Bound states of a waveguide dead end with one lead

· · A B · ·
· C D E · ↑
F G H I J K
L M N O P ·
Q · R S · ·
· · T · · ·

The lettered columns are 3, 1, 1, 2, 1 and 2 wide, and the rows, from the top, 2, 2, 3, 1, 1 and 1 high. The arrow continues its row or column to infinity. With hard walls, bound the eigenvalues λₙ of −∇² below the continuum.

Bounds are rounded outwards (lower ones down, upper ones up). Gaps and binding energies come from the printed numbers.

The lead is 2 wide, so the continuum's edge is π²/4 = 2.467401. Cutting off the lead and separating these pieces, with Neumann conditions on all sides that aren't entirely wall, can only lower any level that lies below the edge:

piece | size | hard on | levels/π²
AB | 3×2 | left, right, top | (1/3)² + (1/4)² = 25/144; too high: (2/3)² + (1/4)² = 73/144
CDE | 4×2 | left, right | (1/4)² + 0 = 1/16; too high: (1/2)² + 0 = 1/4
FGHIJLMNOP | 8×4 | left | (1/16)² + 0 = 1/256; (3/16)² + 0 = 9/256; (1/16)² + (1/4)² = 17/256; (3/16)² + (1/4)² = 25/256; (5/16)² + 0 = 25/256; (5/16)² + (1/4)² = 41/256; (7/16)² + 0 = 49/256; too high: (1/16)² + (1/2)² = 65/256
K | 2×3 | right, bottom | (1/4)² + (1/6)² = 13/144; too high: (1/4)² + (1/2)² = 5/16
Q | 3×1 | left, right, bottom | too high: (1/3)² + (1/2)² = 13/36
RT | 1×2 | left, bottom | too high: (1/2)² + (1/4)² = 5/16
S | 2×1 | right, bottom | too high: (1/4)² + (1/2)² = 5/16

With ten values below 1/4, at most ten levels lie there. Hard walls around ABDEHINORS (3×9, with 10/81, 13/81 and 2/9), FGLM (4×4, with 1/8) and JK (3×3, with 2/9) prove at least five.

Cut each lead off. A hard wall at the cut raises the levels. A Robin wall with the coefficient κ = √(t − ε), where t is that lead's threshold, can only lower any level that lies below the energy ε. With ε at the edge, finite elements (Lehmann–Goerisch from below, Ritz from above) bracket the count:

lead kept, in widths | Robin levels ≥ | hard levels ≤ | count | time
0 | 0.4893, 0.9371, 1.120, 1.397, 1.759, 1.979, 2.315, 2.525 | 0.4924, 0.9499, 1.134, 1.514, 1.784, 2.132, 2.358, 2.567 | 7 | 0.6 s
1/2 | 0.4910, 0.9446, 1.127, 1.456, 1.770, 2.026, 2.320, 2.524 | 0.4912, 0.9455, 1.130, 1.470, 1.775, 2.064, 2.336, 2.546 | 7 | 0.6 s
3/2 | 0.4910, 0.9450, 1.128, 1.463, 1.772, 2.042, 2.324, 2.519 | 0.4911, 0.9451, 1.129, 1.464, 1.773, 2.045, 2.328, 2.535 | 7 | 0.7 s

Putting ε at each level gives the lower bounds below, and trial tails that decay at the rate κ give the upper ones. Binding is the edge minus the upper bound.

n | κ | lower | upper | binding/edge | gap/binding
1 | 1.405 | 0.491078 | 0.491083 | 80.1% | 0.00025%
2 | 1.233 | 0.945049 | 0.945064 | 61.7% | 0.00099%
3 | 1.156 | 1.12850 | 1.12852 | 54.3% | 0.0015%
4 | 1.001 | 1.46324 | 1.46327 | 40.7% | 0.0030%
5 | 0.8336 | 1.77222 | 1.77226 | 28.2% | 0.0058%
6 | 0.651 | 2.04342 | 2.04346 | 17.2% | 0.0094%
7 | 0.3758 | 2.32603 | 2.32612 | 5.73% | 0.064%

So exactly seven levels lie below the edge. The maps give the trial probabilities in percent (uncertified), with the sign of ψ, or ± where both signs matter.

n = 1, with under 1% in the lead:
 ·  · <1 <1  ·  ·
 ·  1  4  5  ·  ·
 9 14 21 32  4  1
 1  1  2  4 <1  ·
<1  · <1  1  ·  ·
 ·  · <1  ·  ·  ·

n = 2, with under 1% in the lead:
  ·   ·  <1  −1   ·   ·
  ·  <1  −1  −3   ·   ·
+42 +10  ±1 −16  −7  −3
+11  +2  <1  −1  <1   ·
 +2   ·  <1  <1   ·   ·
  ·   ·  <1   ·   ·   ·

n = 3, with under 1% in the lead:
  ·   ·  +2  +7   ·   ·
  ·  +3 +17 +24   ·   ·
 <1  ±3  ±7 ±16  −6  −4
 <1  <1  −2  −7  −1   ·
 <1   ·  <1  −1   ·   ·
  ·   ·  <1   ·   ·   ·

n = 4, with 1% in the lead (rounding makes the sum 99%):
  ·   ·  <1  +1   ·   ·
  ·  <1  <1  +2   ·   ·
+15  −3 −11 ±10 +18 +23
 +6  <1  −3  −4  <1   ·
 +1   ·  <1  −1   ·   ·
  ·   ·  <1   ·   ·   ·

n = 5, with under 1% in the lead:
  ·   ·  +4 +16   ·   ·
  ·  ±1  ±4 +12   ·   ·
 ±4  −9 ±10 ±10  ±2  −3
 +4  +1  +3 +12  <1   ·
 +1   ·  +1  +3   ·   ·
  ·   ·  <1   ·   ·   ·

n = 6, with 4% in the lead:
  ·   ·  +2  +6   ·   ·
  ·  <1  ±1  ±4   ·   ·
 ±9 +10  ±4 −20  +3 +24
 −8  +1  +2  <1  <1   ·
 −2   ·  <1  <1   ·   ·
  ·   ·  <1   ·   ·   ·

n = 7, with 2% in the lead:
  ·   ·  <1  +1   ·   ·
  ·  <1  <1  ±1   ·   ·
±41  ±6  −3  ±6  ±2  −4
−18  −3  −1  +4  +1   ·
 −6   ·  <1  +1   ·   ·
  ·   ·  <1   ·   ·   ·